Building the Kantorovich potential of five electrons on 12 sites of a honeycomb lattice

A finite lattice model has five electrons, at most one per site. Along two unit vectors at 60°, the sites are A (3,0), B (4,0), C (2,1), D (4,1), E (2,2), F (3,2), G (0,3), H (1,3), J (3,3), K (1,4), L (2,4), M (0,5):

     A B
    C   D
     E F
  G H   J
     K L
    M

The Coulomb pair energy 36/r is rounded to w = 36, 21, 18, 14, 12, 10, 10, 9, 8, 8 at squared distances r² = 1, 3, 4, 7, 9, 12, 13, 16, 19, 21. The mean occupations are ρ = A 0.3, B 0.2, C 0.4, D 0.2, E 0.5, F 0.4, G 0.5, H 0.9, J 0.3, K 0.5, L 0.4, M 0.4. A plan is a mixture of configurations (lists of occupied sites) with these means, and V is the least mean repulsion of any plan. No quantum state with these occupations has less.

The pair energies are
   B  C  D  E  F  G  H  J  K  L  M
A 36 36 21 21 18 12 14 12 10 10  8
B    21 36 18 21 10 12 14 10 10  8
C       18 36 21 18 21 14 14 12 10
D          21 36 10 14 21 12 14  9
E             36 21 36 21 21 18 14
F                14 21 36 18 21 12
G                   36 12 21 14 18
H                      18 36 21 21
J                         21 36 14
K                            36 36
L                               21

Given any potential u on the sites, call a configuration's repulsion minus its sum of u its net energy. If c is the lowest of the 792 net energies, averaging gives V ≥ c + Σ u_i ρ_i. Start from the Hartree potential Σ_{j≠i} w_ij ρ_j, rounded: u = A 78, B 76, C 93, D 85, E 115, F 102, G 90, H 102, J 94, K 109, L 93, M 80. The lowest is BEGJK, with c = 169 − 76 − 115 − 90 − 94 − 109 = −315, so V ≥ −315 + 479.8 = 164.8.

If every lowest configuration has at most k electrons in a set S, but ρ(S) > k, raising u on S by δ gains δ(ρ(S) − k), until a fuller configuration ties. Each step scans many sets for an S with a large gain. It lists the configurations that are lowest, then one that ties with them soonest and its present net energy.
1. S = H has ρ = 0.9 but gets none from BEGJK. CDHJK has 1 there, at 189 − 93 − 85 − 102 − 94 − 109 = −294, so δ = 21. Now u = (78, 76, 93, 85, 115, 102, 90, 123, 94, 109, 93, 80), c = −315, V ≥ 183.7.
2. S = FGH has ρ = 1.8 but gets 1 from BEGJK, CDHJK, CDHJM. AFGHL has 3 there, at 181 − 78 − 102 − 90 − 123 − 93 = −305, so δ = 10/2 = 5. Now u = (78, 76, 93, 85, 115, 107, 95, 128, 94, 109, 93, 80), c = −320, V ≥ 187.7.
3. S = CEGHKM has ρ = 3.2 but gets at most 3 from AFGHL, BEGJK, CDHJK, CDHJM, CFHLM. CFGHK has 4 there, at 220 − 93 − 107 − 95 − 128 − 109 = −312, so δ = 8. Now u = (78, 76, 101, 85, 123, 107, 103, 136, 94, 117, 93, 88), c = −344, V ≥ 189.3.
4. S = EHKL has ρ = 2.3 but gets at most 2 from BEGJK, CDHJK, CDHJM, CFGHK, CFHLM. BEHJK has 3 there, at 207 − 76 − 123 − 136 − 94 − 117 = −339, so δ = 5. Now u = (78, 76, 101, 85, 128, 107, 103, 141, 94, 122, 98, 88), c = −354, V ≥ 190.8.
5. S = ABDGHL has ρ = 2.5 but gets 2 from BEGJK, BEHJK, CDHJK, CFGHK, CFHLM. BEGHL has 4 there, at 196 − 76 − 128 − 103 − 141 − 98 = −350, so δ = 4/2 = 2. Now u = (80, 78, 101, 87, 128, 107, 105, 143, 94, 122, 100, 88), c = −358, V ≥ 191.8.
6. S = AGHJM has ρ = 2.4 but gets 2 from BEGHL, BEGJK, BEHJK, BEHLM, CDGHK, CDGHL, CDHJK, CDHLM, CFGHK, CFHLM, DEGHL. AEGJK has 3 there, at 172 − 80 − 128 − 105 − 94 − 122 = −357, so δ = 1. Now u = (81, 78, 101, 87, 128, 107, 106, 144, 95, 122, 100, 89), c = −360, V ≥ 192.2.
7. S = GHJM has ρ = 2.1 but gets 2 from AEGJK, AEHJK, AFGHK, BEGHL, BEGJK, BEHJK, BEHLM, CDGHK, CDGHL, CDHJK, CDHLM, CFGHK, CFHLM, DEGHL. AEHJM has 3 there, at 179 − 81 − 128 − 144 − 95 − 89 = −358, so δ = 2. Now u = (81, 78, 101, 87, 128, 107, 108, 146, 97, 122, 100, 91), c = −364, V ≥ 192.4.

The lowest configurations can now be mixed into ρ, and such a plan attains the bound:
probability | configuration | repulsion | sum of u
0.2 | CFHLM | 21 + 21 + 12 + 10 + 21 + 21 + 12 + 21 + 21 + 21 = 181 | 545
0.1 | AEHJK | 21 + 14 + 12 + 10 + 36 + 21 + 21 + 18 + 36 + 21 = 210 | 574
0.1 | AEHJM | 21 + 14 + 12 + 8 + 36 + 21 + 14 + 18 + 21 + 14 = 179 | 543
0.1 | AFGHK | 18 + 12 + 14 + 10 + 14 + 21 + 18 + 36 + 21 + 36 = 200 | 564
0.1 | BEGJK | 18 + 10 + 14 + 10 + 21 + 21 + 21 + 12 + 21 + 21 = 169 | 533
0.1 | BEHLM | 18 + 12 + 10 + 8 + 36 + 18 + 14 + 21 + 21 + 21 = 179 | 543
0.1 | CDGHK | 18 + 18 + 21 + 14 + 10 + 14 + 12 + 36 + 21 + 36 = 200 | 564
0.1 | CFGHK | 21 + 18 + 21 + 14 + 14 + 21 + 18 + 36 + 21 + 36 = 220 | 584
0.1 | DEGHL | 21 + 10 + 14 + 14 + 21 + 36 + 18 + 36 + 14 + 21 = 205 | 569
Hence V = 0.2·181 + 0.1·210 + 0.1·179 + 0.1·200 + 0.1·169 + 0.1·179 + 0.1·200 + 0.1·220 + 0.1·205 = 192.4, which is 47.72 below the mean field, Σ_{i<j} w_ij ρ_i ρ_j = 240.12. Relative to that 47.72, the gap was 58% initially, 9.8% after step 2, 3.4% after step 4 and 0.42% after step 6.

Since c doesn't depend on ρ, the same u is a tangent bound for every other density:
charge moved | tangent bound | exact | an optimal plan
0.1 from A to H | 192.4 + 0.1·65 = 198.9 | 199.1 | 0.2 CFHLM + 0.1 AEHJK + 0.1 AFGHK + 0.1 BEHJM + 0.1 BEHLM + 0.1 CFGHK + 0.1 CGHJK + 0.1 DEGHK + 0.1 DEGHL
0.1 from D to A | 192.4 − 0.1·6 = 191.8 | 191.8 | 0.2 CFHLM + 0.1 AEGJK + 0.1 AEHJK + 0.1 AEHJM + 0.1 AFGHK + 0.1 BEGHL + 0.1 BEHLM + 0.1 CDGHK + 0.1 CFGHK
0.3 from L to G | 192.4 + 0.3·8 = 194.8 | 195.5 | 0.2 AEHJM + 0.2 CFGHM + 0.1 AFGHK + 0.1 BEGHL + 0.1 BEGJK + 0.1 CDGHK + 0.1 CFGHK + 0.1 DEGHK
0.5 from E to D | 192.4 − 0.5·41 = 171.9 | 177.1 | 0.2 BFGHK + 0.2 CDHLM + 0.1 ADGHL + 0.1 ADHJK + 0.1 AFHLM + 0.1 CDGJK + 0.1 CDHJM + 0.1 DFGHK